Inner projections for a two-electron quantum dot, with truncated Coulomb repulsion

Two electrons in ℝ² have H = ½(p₁² + p₂² + r₁² + r₂²) + V in oscillator units, with V = 20/(2 + r) at distance r. E is the lowest level with relative angular momentum 1 (a triplet) and an unexcited centre of mass.

Bounds are rounded outwards (lower ones down, upper ones up). Gaps come from the printed numbers.

Write the state as f(r) times the free r exp(−r²/4). On f, H = 3 + K + V, and means ⟨…⟩ have the weight r³ exp(−r²/2). Here Krᵏ = k rᵏ − k(k + 2) rᵏ⁻², so Kr² = −8 + 2r² and Kr³ = −15r + 3r³. Its levels are 0, 2, 4, 6, 8, … ⟨Krᵏ⟩ = 0 and ⟨r⟩ = μ = (3/2)√(π/2) ≈ 1.879971 give ⟨r²⟩ = 4, ⟨r³⟩ = 5μ, ⟨r⁴⟩ = 24, ⟨r⁵⟩ = 35μ, ⟨r⁶⟩ = 192 and ⟨r⁷⟩ = 315μ.

Schwarz's inequality gives V ≥ |g⟩⟨g|/⟨g²/V⟩ for any g. Choosing g = (K − ε)f makes this weaker repulsion solvable: it lifts as many of K's levels above ε as the quadratic form G = ⟨fg⟩ + ⟨g²/V⟩ has negative directions. Try f = 1, with Kf = 0 and 1/V = (2 + r)/20:
⟨(2 + r)f²⟩ = ⟨2 + r⟩ = 2 + μ.
So G ≈ 0.19400ε² − ε, negative from 0 to 5.155. K's next level is 2, so this proves only E − 3 ≥ 2.

At ε = 4.909, three levels must be lifted:
f = 1 − 0.297r² + 0.0418r³
g = −2.533 − 0.627r + 0.863973r² − 0.0797962r³
⟨fg⟩ ≈ −0.7337
⟨g²/V⟩ ≈ 0.4543;
f = 1 − 0.849r² + 0.248r³
g = 1.883 − 3.72r + 2.469741r² − 0.473432r³
⟨fg⟩ ≈ −0.2582
⟨g²/V⟩ ≈ 0.09758;
f = 1 + 0.221r² + 0.058r³
g = −6.677 − 0.87r − 0.642889r² − 0.110722r³
⟨fg⟩ ≈ ⟨−6.677 − 0.87r − 2.118506r² − 0.690258r³ − 0.19253847r⁴ − 0.061757124r⁵ − 0.006421876r⁶⟩ ≈ −33.19240
⟨g²/V⟩ ≈ ⟨4.4582329 + 3.3909145r + 1.515103r² + 0.72682283r³ + 0.19045668r⁴ + 0.044534518r⁵ + 0.0083441317r⁶ + 0.00061296806r⁷⟩ ≈ 33.19185.
G ≈ [[−0.2794, −0.000596, −9.80×10⁻⁵], [−0.000596, −0.16062, −3.67×10⁻⁵], [−9.80×10⁻⁵, −3.67×10⁻⁵, −0.00055]] is negative definite, so E − 3 ≥ 4.909. Bazley's projection on 1, 2, 4, 8 and 16 of K's eigenfunctions gives 2.000, 4.000, 4.909270, 4.909302 and 4.9093168.

Building f from the first n of 1, r², r³, …, with Rayleigh–Ritz in the same, encloses E − 3. Gaps are relative to V's shift of this level, about 4.91.
n | lower | upper | gap | time
2 | 3.99 | 4.92 | 19% | 10 ms
3 | 4.90907 | 4.90980 | 0.015% | 9 ms
4 | 4.909302 | 4.909338 | 0.00073% | 10 ms
6 | 4.9093193 | 4.9093214 | 4.3×10⁻⁵% | 20 ms
8 | 4.90932066 | 4.90932078 | 2.4×10⁻⁶% | 30 ms
12 | 4.90932075190 | 4.90932075219 | 5.9×10⁻⁹% | 70 ms
So 7.90932075190 ≤ E ≤ 7.90932075219.